An electron and a positive particle of mass 0.2 around a nucleus of mass 1 in two dimensions: for which nuclear charges is there provably no bound state?

Particle 1, of charge 1 and mass 0.2, and an electron, particle 2, move in a plane around a nucleus of mass 1, particle 3, whose charge Z > 0 need not be whole. Masses are in units of the electron's. The distances of 1 and 2 from the nucleus are a and b, and from each other u. ∇ acts on the coordinates of all three, each scaled by the square root of its mass, and the centre of mass is at rest. E is the bottom of the spectrum. In units of 1/Z bohr and Z² hartree, with λ = 1/Z,
  H = −∇²/2 + V, with V = 1/a − 1/b − λ/u.
With electron 2 in its lowest orbital and particle 1 far away, the energy is E₀ = −1, so E ≤ E₀. The electron can also leave with particle 1, with energy −λ²/3, which is below E₀ once λ > 1.733 (rounded up). The task is to prove that E = E₀, so that nothing lies below this threshold, for as large a λ as possible, and without a basis set. For λ just above 1 the far particle feels a net Coulomb attraction, which always binds it, so no proof can pass λ = 1. Variational calculations at six values of λ < 1 find no bound state (computed).

The configurations are |a − b| ≤ u ≤ a + b. The cosines of the triangle's angles at 1, 2 and 3 are c₁ = (a² + u² − b²)/(2au), c₂ = (b² + u² − a²)/(2bu) and c = (a² + b² − u²)/(2ab). It is enough to use functions of a, b and u. With Δ = ∇²,
  |∇a|² = 6, |∇b|² = 2, |∇u|² = 6, ∇a·∇b = c, ∇a·∇u = 5c₁, ∇b·∇u = c₂, Δa = 6/a, Δb = 2/b, Δu = 6/u.

The local energy of φ = exp(−S₀ − S) is
  W = Hφ/φ = V + Δ(S₀ + S)/2 − |∇(S₀ + S)|²/2.
For any state ψ, integration by parts gives ⟨ψ|H − W|ψ⟩ = ∫|∇ψ − ψ∇φ/φ|²/2 ≥ 0, so E ≥ inf W (Barta's inequality), and φ need not be normalizable. Here S must be finite inside the region. It may have cusps, but no kink across a surface, which would add a delta function to W. There is nothing to spare far away, so as a → ∞, φ must decay in b exactly as the orbital does, as exp(−b). So fix S₀ = b, and allow only terms in S that do not disturb it. Write
  u(W − E₀) = M − λ,
where M does not depend on λ. Then E = E₀ whenever λ ≤ inf M. M is concave in the coefficients of S, so optimizing them is a convex problem with one constraint for each configuration, and only a few constraints are active. Adding a multiple of f to S changes M at the rate u(Δf/2 − ∇(S₀ + S)·∇f). It can raise the best bound by at most its coefficient times the sum of these rates, weighted by the active constraints' Lagrange multipliers. Limits are for ε → 0⁺. Where M diverges, the constraint is that its leading coefficient is not negative, and the rates are those of that coefficient. The rates use the printed coefficients. Multipliers and optimized values are only computed. The multipliers add up to 1, apart from those where M diverges, and negligible ones are left out. “Proved” means that M ≥ the bound, with its denominators cleared, was verified rigorously for all configurations by Bernstein subdivision. Proved bounds on M are rounded down, and the final limit on Z is rounded to the safe side.

Start with S = α ln(1 + a) + β ln(1 + u), for which
  M = u/a + 3αu/(a(1 + a)) − αuc/(1 + a) − 5αβuc₁/((1 + a)(1 + u)) − 3(α² + α)u/(1 + a)² + 3β/(1 + u) − βuc₂/(1 + u) − 3(β² + β)u/(1 + u)².
With β = 0 and α = −0.01, M ≥ 0 is proved, which covers no λ yet.
At the optimum, the active constraints are:
  (1) a = 1/ε², b = 1/ε² + 1/ε, u = 1/ε (both far away, in line on the same side of 3): M → −β, multiplier 0.75
  (2) a = 1, b = 1 + ε, u = ε (particles 1 and 2 together): M → 3β, multiplier 0.25
Constraint (2) lies on a = ℓ, b = ε + ℓ, u = ε for some ℓ, where
  M → 3β.

Each new term comes from a scan of simple ones, whose constants, like that in the starting S, are sized from a computed bound state of a related system. Every candidate in turn is added, with all the coefficients roughly optimized, and one is picked by how much it narrows the gap to λ = 1, with a penalty for a long Δf. The other candidates shown are sampled afterwards, favouring those that gain, but leaving out any that beat it or nearly tie. Pairs of the candidates shown are tried too, though some may be skipped. A pair is kept only if it looks clearly better than those tried that include the term picked and have no tiny coefficient. The search also tries dropping a term that it added earlier, or changing any constant in it. These tries are reported only when they are adopted.

Round 1. About 90 candidates are tried for a term γf, including these:
  f = b³/(a + b)², Δf = 18b/(a + b)² − 12b³/(a(a + b)³) − 4b²(7 + 3c)/(a + b)³ + 12b³(4 + c)/(a + b)⁴. It makes εM → −5γ/2 − 9γ²/8 at a = 1/ε, b = 1/ε, u = 2/ε, so on its own it needs γ ≤ 0.
  f = b²/(5 + a + b + u), Δf = 8/(5 + a + b + u) − 6b²/(a(5 + a + b + u)²) − 6b²/(u(5 + a + b + u)²) − 2b(5 + 2c + 2c₂)/(5 + a + b + u)² + 4b²(7 + c + 5c₁ + c₂)/(5 + a + b + u)³. It makes εM → −7γ/4 − 15γ²/32 at a = 1/ε, b = 1/ε, u = 2/ε, so γ ≤ 0.
  f = b²/(2 + a + b + u), Δf = 8/(2 + a + b + u) − 6b²/(a(2 + a + b + u)²) − 6b²/(u(2 + a + b + u)²) − 2b(5 + 2c + 2c₂)/(2 + a + b + u)² + 4b²(7 + c + 5c₁ + c₂)/(2 + a + b + u)³. It makes εM → −7γ/4 − 15γ²/32 at a = 1/ε, b = 1/ε, u = 2/ε, so on its own it needs γ ≤ 0.
  f = b²/(a + b), Δf = 8/(a + b) − 6b²/(a(a + b)²) − 2b(5 + 2c)/(a + b)² + 4b²(4 + c)/(a + b)³. It makes εM → −7γ/2 − 15γ²/8 at a = 1/ε, b = 1/ε, u = 2/ε, so on its own it needs γ ≤ 0.
  f = ln(20 + a² + b²), Δf = 4(160 + a² + 5b² + u²)/(20 + a² + b²)².
  f = b²/(10 + a + b)², Δf = 8/(10 + a + b)² − 12b²/(a(10 + a + b)³) − 4b(5 + 2c)/(10 + a + b)³ + 12b²(4 + c)/(10 + a + b)⁴.
  f = b²/(3 + a + u), Δf = 8/(3 + a + u) − 6b²/(a(3 + a + u)²) − 6b²/(u(3 + a + u)²) − 4b(c + c₂)/(3 + a + u)² + 4b²(6 + 5c₁)/(3 + a + u)³. It makes εM → −8γ/3 − 94γ²/81 at a = 1/ε, b = 1/ε, u = 2/ε, so on its own it needs γ ≤ 0.
With all the coefficients optimized again:
  f | rates at (1), (2) | weighted sum | best γ | bound
  b³/(a + b)² | −∞, 0 | −∞ | no gain (meaning under about 1% of what is left to gain)
  b²/(5 + a + b + u) | −∞, −0.061 | −∞ | −0.26 | 0.47
  b²/(2 + a + b + u) | −∞, −0.19 | −∞ | −0.26 | 0.47
  b²/(a + b) | −∞, 0 | −∞ | −0.18 | 0.26
  ln(20 + a² + b²) | 0, 0 | 0 | no gain
  b²/(10 + a + b)² | 0, 0 | 0 | no gain
  b²/(3 + a + u) | −∞, −0.19 | −∞ | −0.18 | 0.57
Some of their pairs, including the one that looked best, as γf + δg:
  f | g | best γ, δ | bound
  b²/(2 + a + b + u) | b²/(a + b) | −0.72, 0.35 | 0.72
  b²/(a + b) | b²/(3 + a + u) | 0.11, −0.23 | 0.63
  b³/(a + b)² | b²/(3 + a + u) | −0.12, −0.15 | 0.58
  ln(20 + a² + b²) | b²/(10 + a + b)² | 0.098, −9.0 | 0.00
Keep b²/(2 + a + b + u) and b²/(a + b), so that S = α ln(1 + a) + β ln(1 + u) + γb²/(2 + a + b + u) + δb²/(a + b).
With δ = 0.35, γ = −0.73, β = 0.3 and α = 0.08, M ≥ 0.71 is proved, which covers λ ≤ 0.71.
At the optimum, the active constraints are:
  (1) a = 2.79, b = 2.21, u = 0.94 (17° apart as seen from 3): multiplier 0.735
  (2) a = 1/ε, b = ε, u = 1/ε + ε (particle 2 at 3, particle 1 far away, in line on opposite sides of 3): M → α − β + 2γ + 4δ + 1, multiplier 0.26
  (3) a = 1/ε, b = 1/ε + 1, u = 1 (both far away, in line on the same side of 3): M → −3β²/4 − βγ/4 − βδ − γ²/4 − 5γδ/8 − 9δ²/16 + β/4 − 7γ/4 − 5δ/4, multiplier 0.005
  (4) a = 1/ε, b = 1/ε² + 1/ε, u = 1/ε² (both far away, in line on the same side of 3): ε²M → −γ²/4 − γδ/2 − 3δ² − γ − δ, multiplier 0.25
Constraint (3) lies on a = 1/ε, b = 1/ε + ℓ, u = ℓ for some ℓ, where
  M → −3γ/4 − (4γ + 5δ)ℓ/4 + 3β/(1 + ℓ) − βℓ/(1 + ℓ) − 3βℓ/(1 + ℓ)² − 3ℓ(γ/12 − δ/8 − 5β/(6(1 + ℓ)))² − 11ℓ(0.5γ + 0.75δ + β/(1 + ℓ))²/12.

Round 2. About 90 candidates are tried for a term ηf, including these:
  f = 1/(5 + u), Δf = 12/(5 + u)³ − 6/(u(5 + u)²).
  f = ln(10 + a + b), Δf = 6/(a(10 + a + b)) + 2/(b(10 + a + b)) − 2(4 + c)/(10 + a + b)². It makes εM → η/11 at a = 1 + ε, b = ε, u = 1, so η ≥ 0.
  f = b²/(3 + a + b)², Δf = 8/(3 + a + b)² − 12b²/(a(3 + a + b)³) − 4b(5 + 2c)/(3 + a + b)³ + 12b²(4 + c)/(3 + a + b)⁴.
  f = b²/(10 + a + b), Δf = 8/(10 + a + b) − 6b²/(a(10 + a + b)²) − 2b(5 + 2c)/(10 + a + b)² + 4b²(4 + c)/(10 + a + b)³.
  f = b²u/(10 + a + b)², Δf = 6b²/(u(10 + a + b)²) + 8u/(10 + a + b)² + 4bc₂/(10 + a + b)² − 12b²u/(a(10 + a + b)³) − 4b²(5c₁ + c₂)/(10 + a + b)³ − 4bu(5 + 2c)/(10 + a + b)³ + 12b²u(4 + c)/(10 + a + b)⁴.
  f = ln(10 + a + b + u), Δf = 6/(a(10 + a + b + u)) + 2/(b(10 + a + b + u)) + 6/(u(10 + a + b + u)) − 2(7 + c + 5c₁ + c₂)/(10 + a + b + u)². It makes εM → η/12 at a = 1 + ε, b = ε, u = 1, so η ≥ 0.
With all the coefficients optimized again:
  f | rates at (1), (2), (3), (4) | weighted sum | best η | bound
  1/(5 + u) | −0.035, 0, 0.0065, 0 | −0.026 | −5.6 | 0.804
  ln(10 + a + b) | −0.14, +∞, 0, 0 | +∞ | 0.087 | 0.737
  b²/(3 + a + b)² | −0.033, 0, 0, 0 | −0.024 | −0.39 | 0.727
  b²/(10 + a + b) | −0.22, 4, −1.5, −2.7 | 0.20 | 0.040 | 0.725
  b²u/(10 + a + b)² | 0.017, 4, 0.19, −5.0 | −0.20 | −0.021 | 0.723
  ln(10 + a + b + u) | −0.012, +∞, 0, 0 | +∞ | 0.038 | 0.728
Keep 1/(5 + u), so that S = α ln(1 + a) + β ln(1 + u) + γb²/(2 + a + b + u) + δb²/(a + b) + η/(5 + u).
With η = −6, δ = 0.36, γ = −0.763, β = 0.027 and α = 0.12, M ≥ 0.8 is proved, which covers λ ≤ 0.8.
At the optimum, the active constraints are:
  (1) a = 2.74, b = 1.82, u = 1.34 (25° apart as seen from 3): multiplier 0.47
  (2) a = 10, b = ε, u = 10 + ε (particle 2 at 3, in line on opposite sides of 3): multiplier 0.32
  (3) a = ε, b = ε + ε², u = ε² (both at 3, in line on the same side of 3): M → 3β − 3η/25, multiplier 0.13
  (4) a = 1/ε, b = 1/ε + 1.6, u = 1.6 (both far away, in line on the same side of 3): multiplier 0.08
  (5) a = 1/ε, b = 1/ε² + 1/ε, u = 1/ε² (both far away, in line on the same side of 3): ε²M → −γ²/4 − γδ/2 − 3δ² − γ − δ, multiplier 0.31
Constraint (2) lies on a = ℓ, b = ε, u = ε + ℓ for some ℓ, where
  M → 4δ + 1 + 3(α + β)/(1 + ℓ) + (α − β)ℓ/(1 + ℓ) − 3(α + β)ℓ/(1 + ℓ)² + 4γℓ/(2 + 2ℓ) − 3η/(5 + ℓ)² + ηℓ/(5 + ℓ)² + 6ηℓ/(5 + ℓ)³ − 3ℓ(α/(1 + ℓ) + 5β/(6(1 + ℓ)) − 5η/(6(5 + ℓ)²))² − 11ℓ(β/(1 + ℓ) − η/(5 + ℓ)²)²/12.

Round 3. About 90 candidates are tried for a term ζf, including these:
  f = (a − b)²/(5 + u)², Δf = 12(a − b)/(a(5 + u)²) − 4(a − b)/(b(5 + u)²) + 4(4 − c)/(5 + u)² − 12(a − b)²/(u(5 + u)³) + 8(a − b)(c₂ − 5c₁)/(5 + u)³ + 36(a − b)²/(5 + u)⁴. It makes εM → −ζ/18 at a = 1 + ε, b = ε, u = 1, so ζ ≤ 0.
  f = (a² + b² − u²)/(10 + a + b)³, Δf = 8/(10 + a + b)³ − 18(a² + b² − u²)/(a(10 + a + b)⁴) − 6(a² + b² − u²)/(b(10 + a + b)⁴) − 12a(6 + c)/(10 + a + b)⁴ − 12b(2 + c)/(10 + a + b)⁴ + 12u(5c₁ + c₂)/(10 + a + b)⁴ + 24(4 + c)(a² + b² − u²)/(10 + a + b)⁵.
  f = (a² + b² − u²)/(1 + a + b)², Δf = 8/(1 + a + b)² − 12(a² + b² − u²)/(a(1 + a + b)³) − 4(a² + b² − u²)/(b(1 + a + b)³) − 8a(6 + c)/(1 + a + b)³ − 8b(2 + c)/(1 + a + b)³ + 8u(5c₁ + c₂)/(1 + a + b)³ + 12(4 + c)(a² + b² − u²)/(1 + a + b)⁴.
  f = b²/(10 + a + b)².
With all the coefficients optimized again:
  f | rates at (1), (2), (3), (4), (5) | weighted sum | best ζ | bound
  (a − b)²/(5 + u)² | 0.15, −∞, 0, −0.21, 0 | −∞ | no gain
  (a² + b² − u²)/(10 + a + b)³ | −0.0051, 0.063, 0, 0, 0 | 0.018 | 2.5 | 0.838
  (a² + b² − u²)/(1 + a + b)² | −0.39, 4.3, 0, 0, 0 | 1.2 | 0.024 | 0.831
  b²/(10 + a + b)² | −0.016, 0.1, 0, 0, 0 | 0.024 | 1.1 | 0.815
Keep (a² + b² − u²)/(10 + a + b)³, so that S = α ln(1 + a) + β ln(1 + u) + γb²/(2 + a + b + u) + δb²/(a + b) + η/(5 + u) + ζ(a² + b² − u²)/(10 + a + b)³.
With ζ = 3, η = −5.5, δ = 0.36, γ = −0.79, β = 0.06 and α = 0.03, M ≥ 0.83 is proved, which covers λ ≤ 0.83.
The search went further, but those steps are left out, as each gained little or was not proved.

In all, S = 0.03 ln(1 + a) + 0.06 ln(1 + u) − 0.79b²/(2 + a + b + u) + 0.36b²/(a + b) − 5.5/(5 + u) + 3(a² + b² − u²)/(10 + a + b)³
proves that no such state lies below the threshold if Z ≥ 1.21.